Extended Bose–Hubbard model on the honeycomb lattice with second neighbours at filling 1/2

Each site of the infinite honeycomb lattice with second neighbours (short bonds to first and long bonds to second neighbours) holds any number of bosons, n = b†b. A site has 3 short bonds and 6 long bonds.
H = −Σ_short K_ij − ¼ Σ_long K_ij + 2 Σ_short n_i n_j + ½ Σ_long n_i n_j + Σ u_i, with K_ij = b_i†b_j + h.c. and u = 8n(n − 1).
Bound e, the lowest energy per site at mean density ⟨n⟩ = 1/2.

Bounds and percentage ranges are rounded outwards (lower ends down, upper ends up). Gaps and other percentages come from the printed numbers.

Anderson's bound writes H as a sum of overlapping cluster Hamiltonians h, each at least its lowest level. Single bonds need no chemical potential here. Each h conserves N = Σ n, so small N can be diagonalized (levels at or near the minimum are rounded down, to certified floors). For the tail of large N, h is bounded by a sum of one-site floors, since ±K_ij ≤ n_i + n_j, and n_i n_j ≥ 0.
A short bond has h = −K₁₂ + 2n₁n₂ + (2/9)(u₁ + u₂). On |1, 1⟩, |2, 0⟩ (symmetrized) it is [2, −2; −2, 32/9]. For N = 0…2 the lowest levels are 0, −1.0001, 0.632. For whole n the floor is (16/9)n² − (25/9)n ≥ 3n − 40/9 on each end, so h ≥ 3N − 80/9, which is at least 0.1111 from N = 3 on.
A long bond has 1/4 times the h of a short bond.
So e ≥ 3/2 × (−1.0001) + 3 × (−0.2501) ≥ −2.251.

For the star of bonds around a site, let h be 0.55u − 1.44n at the centre, plus the mean of 0.29u − 0.88n − 1.5K + 3n n_centre over its 3 short neighbours, plus the mean of 0.16u − 0.53n − 0.75K + 1.5n n_centre over its 6 long neighbours. For N = 0…7 the lowest levels are 0, −1.945, −2.059, −2.109, −2.1288, −2.128, −2.109, −2.073, and none is below −2.016 from there to N = 22. For whole n the floor is 4.4n² − 8.09n ≥ 0.7n − 4.39 on the centre, (58/75)n² − (47/30)n ≥ 0.7n − 112/75 on each of 3 tips and (16/75)n² − (32/75)n ≥ 0.7n − 1.46 on each of 6 tips, so h ≥ 0.7N − 17.63, which is at least −1.53 from N = 23 on. The stars add up to H with u replaced by u − 2.85n, so e ≥ 1.425 − 2.1288 ≥ −0.704.

Trial states bound e from above. The best Gutzwiller product of one-site states that was found has probabilities P(0), P(1), … ≈ 0.518, 0.465, 0.017, <0.001, … with |⟨b⟩| = 0.62. From its unrounded amplitudes, on-site energy 0.28703, neighbours' interaction 1.125 and hopping −1.73398 give e ≤ −0.321. Products of clusters of 2 sites, holding 1/3 of the short bonds, give −0.380. Those of 3 sites, holding 4/9 of the short bonds and 1/9 of the long bonds, give −0.403. Those of 4 sites, holding 1/2 of the short bonds and 1/4 of the long bonds, give −0.418.

In the table, a cluster's bonds first have equal weights within a class, each with its share of its ends. Then each u, n, K_ij and n_i n_j gets its own weight. The chemical potential is optimized for every entry. Sectors up to the listed N are certified one by one, on symmetric states, which hold the lowest level by Perron–Frobenius. A 4-clique is four mutually bonded sites. An asterisk means that the tail's floor is reached, so a higher N could do better. Gaps from the reweighted bounds to −0.418 are relative to T = 1.73, the size of the hopping energy in the cluster product.
clusters | sites | N ≤ | states in the largest sector | e ≥ (equal) | e ≥ (reweighted) | gap | seconds
bonds | 2, 2 | 24 | 13 | −2.251 | −2.251 | 106% | 0.1
triangles | 3, 3, 3 | 5 | 12 | −1.221 | −1.121 | 41% | 0.2
4-cliques | 4 | 6 | 23 | −1.084 | −1.083 | 38% | 0.08
stars | 10 | 21 | 38266 | −0.711 | −0.703* | 16% | 31

For the stars, leaving the weights of n or of u unoptimized gives −0.706 or −0.706. With all weights free, also making equivalent sites agree on every P(n) up to n = 4 gives −0.702. Thus −0.702 ≤ e ≤ −0.418, and the Gutzwiller bound is too high by 5.6% to 23% of T.

With the hopping scaled by s, using reweighted 4-cliques:
s | e ≥ | Gutzwiller e ≤ | its largest |⟨b⟩|
1/4 | 0.346 | 0.747 | 0.28
1/2 | −0.103 | 0.481 | 0.57
3/4 | −0.583 | 0.097 | 0.60
5/4 | −1.597 | −0.768 | 0.64
3/2 | −2.121 | −1.235 | 0.65
2 | −3.189 | −2.216 | 0.67
As e is concave in s, the true hopping energy at s = 1 is at least (−3.189 + 0.418)/1 = −2.771 and at most (−0.418 − 0.346)/0.75 < −1.018.